Closed-walk bounds for the Kitaev model on a 3/8-depleted triangular lattice, K = (1, 2, 3)

Spins 1/2, with their three Pauli matrices Γ, sit on an infinite triangular lattice with 3/8 of its sites removed. Its 2D cell has five sites (A1, A2, B1, B2, C), and B2(−1,0) is B2 shifted by (−1,0) cells. Each cell's seven bonds form three symmetry classes:
class 1, K₁ = 1: A1–B2, A1–B2(−1,0), A2–B1, A2–B1(−1,0) (making chains)
class 2, K₂ = 2: A1–C, A2–C (making three-site paths)
class 3, K₃ = 3: B1–B2(0,−1) (making dimers)
A site uses a different Γ for each of its bonds in H = Σ K ΓᵢΓⱼ. Bound the ground-state energy per site, e, without assuming a flux sector.

Bounds are rounded outwards (lower ones down, upper ones up), and any percentage after “over” down. Gaps come from the printed bounds.

Kitaev's mapping turns H into free Majorana fermions with conserved bond signs uᵢⱼ = −uⱼᵢ = ±1. For the best signs, e = −⟨|ε|⟩/2, averaged over the eigenvalues ε of Mᵢⱼ = iKuᵢⱼ. Row sums show |ε| ≤ 5. The moments μₙ = ⟨εⁿ⟩ count closed walks, and odd loops cancel against their reverses. Let w₁, w₂, w₃ be the mean product of iu around these loops, from −1 (π flux) to 1:
w₁: A1–B2–B1(0,1)–A2(0,1)–B1(−1,1)–B2(−1,0), one hexagon a cell
w₂: A1–B2–A1(1,0)–C(1,0)–A2(1,0)–B1–A2–C, one octagon a cell
w₃: A1–B2–A1(1,0)–B2(1,0)–B1(1,1)–A2(1,1)–B1(0,1)–A2(0,1)–B1(−1,1)–B2(−1,0), one decagon a cell
With ΣK² = 6 at A1, 11 at B1 and 8 at C,
  μ₂ = 42/5
  μ₄ = 522/5
  μ₆ = 1458 + (108/5)w₁
  μ₈ = 109002/5 + (4896/5)w₁ + (256/5)w₂
  μ₁₀ = 1699362/5 + 29700w₁ + 2688w₂ + 36w₃

Cauchy–Schwarz gives e ≥ −√μ₂/2 ≥ −1.4492. An even polynomial that touches t = |ε| from above at 2 and 4 uses more:
  2816 + 1200t² − 48t⁴ + t⁶ − 3456t = (t − 2)²(t − 4)²(44 + 12t + t²) ≥ 0.
Averaging gives 3456⟨|ε|⟩ ≤ 46714/5 + (108/5)w₁, which is at most 46822/5, at w₁ = 1. So e ≥ −23411/17280 > −1.3549.

For a trial sector, take u = 1 along each bond as listed, but −1 on A1–B2 and A2–B1(−1,0), repeated by (2,0) and (0,1). Then w₁ = 1, w₂ = −1 and w₃ = 1, and this sector has μ₄ = 522/5 and μ₆ = 7398/5. Hölder's inequality gives e ≤ −√(μ₂³/μ₄)/2 ≤ −1.1913, and polynomials under |ε| of degree 8, 12, 16, 20 and 60 give −1.2672, −1.2789, −1.2841, −1.2930 and −1.3058. An uncertified band sum is −1.3061.

Any even polynomial above |ε| on [0, 5] bounds e from below once every loop is given its worst flux. A linear program picks one of each degree, and Sturm's theorem checks it. The last two columns describe the uncertified optimum, and like the gap they use the loop relations.
degree | loop types | e ≥ | with loop relations | relative gap to −1.3058 | touches at t | w₁, w₂, w₃
2 | 0 | −1.4492 | −1.4492 | 11% | 2.9 | –
4 | 0 | −1.3966 | −1.3966 | 7.0% | 2.5, 5.0 | –
6 | 1 | −1.3526 | −1.3526 | 3.6% | 1.8, 3.8 | 1
8 | 2 | −1.3427 | −1.3427 | 2.8% | 1.5, 3.6, 5.0 | 1, −1
10 | 3 | −1.3225 | −1.3225 | 1.3% | 0.9, 2.9, 4.1 | 1, −1, 1
12 | 5 | −1.3190 | −1.3188 | 1.0% | 0.8, 2.8, 4.1, 5.0 | 1, −1, 1
14 | 8 | −1.3113 | −1.3109 | 0.39% | 0.6, 2.5, 3.4, 4.2 | 1, −1, 1
16 | 18 | −1.3101 | −1.3095 | 0.28% | 0.5, 2.4, 3.3, 4.2, 5.0 | 1, −1, 1
18 | 31 | −1.3086 | −1.3077 | 0.15% | 0.5, 2.3, 3.1, 3.8, 4.2 | 1, −1, 1
20 | 68 | −1.3083 | −1.3075 | 0.13% | 0.5, 2.3, 3.0, 3.8, 4.2, 5.0 | 1, −1, 1
Two loops of type 1 merge into one of type 3, whose sign is their product. That relation requires 2w₁ − w₃ ≤ 1. Without the relations, the optimum at degree 12 has w₁ = 1 and w₃ = −1, which makes the left side 3.

The best lower bound is the table's entry for degree 20 with loop relations, from a separate polynomial that isn't printed. So −1.3075 ≤ e ≤ −1.3058. At degree 20 with the loop relations, w₁ ≤ 0.75 would force e ≥ −1.3056, so over 87% of those hexagons have zero flux; and w₂ ≥ −0.32 would force e ≥ −1.3057, so over 66% of those octagons have π flux; and w₃ ≤ 0.5 would force e ≥ −1.3056, so over 75% of those decagons have zero flux.